A donor and its image at an impenetrable interface

Let r₁ and r₂ be the distances from z = −1 and z = 1 on the axis. An electron is kept to z > 0, with ψ = 0 on the boundary and H = −½∇² − 0.25/r₁ − 1/r₂ (its own image is neglected), in effective atomic units. Enclose E, the lowest level that is odd in y, in the continuum (y, z) plane.

Bounds are rounded outwards (lower ones down, upper ones up), as are the least and greatest ratios before they are added. Gaps come from the printed numbers.

Removing the wall and merging the charges gives E ≥ −25/72. Dropping the image and moving the wall up to the nucleus instead gives E ≤ −2/25.

With ξ, η = (r₁ ± r₂)/2 and ψ = y f(ξ)g(η), 2r₁r₂(H − ε)ψ/ψ = α(ξ) + β(η), where
  αf = (1 − ξ²)f″ − 3ξf′ − (2εξ² + 2.5ξ)f,
  βg = (η² − 1)g″ + 3ηg′ + (2εη² − 1.5η)g.
For positive f and g that vanish at the wall, min α + min β ≥ 0 proves E ≥ ε, and max α + max β ≤ 0 proves E ≤ ε, since (H − ε)ψ/ψ then has one sign (Barta). Write ε = −p²/2. Put t = (ξ − 1)/(ξ + 1) in f and η = 1 − t in g, with derivatives in t from now on. The form f = e^(−pξ)(ξ + 1)^σ u(t), with σ = 1.25/p − 1.5, keeps α bounded. When a quotient's numerator and denominator are expanded in t^j(1 − t)^(n − j), it is a weighted mean of the ratios of their coefficients.

At p = 0.579:
  335241αu = −(335241t − 670482t² + 335241t³)u″ − (502861.5 − 1005123.156t − 274156.5t²)u′ − (474735.104919 + 255986.5t)u,
  u = 9 + 2t,
  α = (−5278338.944271 − 1243102.397838t + 36340t²)/[335241(9 + 2t)],
  with ratios −5278338.944271/3017169 ≈ −1.7494, −11799780.28638/6704820 ≈ −1.7599, −6485101.342109/3687651 ≈ −1.7586.
  βg = −(2t − t²)g″ − (3 − 3t)g′ − (1.835241 − 2.170482t + 0.335241t²)g, and a finite β needs g″(1) = 0,
  g = (1 − t)(35 − 7t + 3t² − t³ + t⁴) = 35 − 42t + 10t² − 4t³ + 2t⁴ − t⁵,
  β = (61.766565 − 11.186443t + 31.567468t² − 57.306626t³ + 29.988554t⁴ + 2.505723t⁵ − 0.335241t⁶)/(35 − 7t + 3t² − t³ + t⁴),
  with ratios 61.766565/35 ≈ 1.7648, 359.412947/203 ≈ 1.7705, 902.133728/493 ≈ 1.8299, 1192.430116/641 ≈ 1.8603, 862.107529/471 ≈ 1.8304, 331.5/186 ≈ 1.7823, 57/31 ≈ 1.8387.
Since −1.760 + 1.764 > 0, E ≥ −0.16763.

At p = 0.572:
  20449αu = −(20449t − 40898t² + 20449t³)u″ − (30673.5 − 59657.312t − 17803.5t²)u′ − (30362.430384 + 16611t)u,
  u = 25 + 6t,
  α = (−943101.7596 − 239505.710304t + 7155t²)/[20449(25 + 6t)],
  with ratios −943101.7596/511225 ≈ −1.8448, −2125709.229504/1145144 ≈ −1.8563, −1175452.469904/633919 ≈ −1.8543.
  βg = −(2t − t²)g″ − (3 − 3t)g′ − (1.827184 − 2.154368t + 0.327184t²)g,
  g = (1 − t)(33 − 7t + 3t² − t³ + t⁴) = 33 − 40t + 10t² − 4t³ + 2t⁴ − t⁵,
  β = (59.702928 − 16.115568t + 32.6408t² − 57.419424t³ + 30.036896t⁴ + 2.481552t⁵ − 0.327184t⁶)/(33 − 7t + 3t² − t³ + t⁴),
  with ratios 59.702928/33 ≈ 1.8092, 342.102/191 ≈ 1.7911, 847.60688/463 ≈ 1.8307, 1106.046656/601 ≈ 1.8403, 788.011664/441 ≈ 1.7869, 298.5/174 ≈ 1.7155, 51/29 ≈ 1.7586.
Since −1.844 + 1.841 < 0, E ≤ −0.16359.

Polynomials fitted to flatten α and β do better, and are checked exactly. Numerical solutions guide the fits and each ε. The ranges are taken at ε ≈ E, and gaps are relative to the free level's binding 2/9 for charge 1.
degree | range of α | range of β | lower | upper | relative gap | seconds
2 | 9.7e-5 | 1.8 | −0.201 | −0.116 | 0.38 | 0.2
3 | 8.2e-6 | 0.33 | −0.171 | −0.155 | 0.072 | 0.1
4 | 8.2e-7 | 0.11 | −0.1680 | −0.1630 | 0.023 | 0.1
6 | 2.0e-8 | 0.0044 | −0.16569 | −0.16548 | 9.5e-4 | 0.2
8 | 8.0e-10 | 1.8e-4 | −0.1655954 | −0.1655872 | 3.7e-5 | 0.2
11 | 1.1e-11 | 1.3e-6 | −0.165591405 | −0.165591344 | 2.7e-7 | 0.2
α and β approach the separation constants −1.804 and 1.804 (uncertified).

Varying the nucleus's z:
nucleus's z | lower | upper
0.7 | −0.14995 | −0.14994
0.9 | −0.16012 | −0.16011
1 | −0.16560 | −0.16559
1.4 | −0.18817 | −0.18816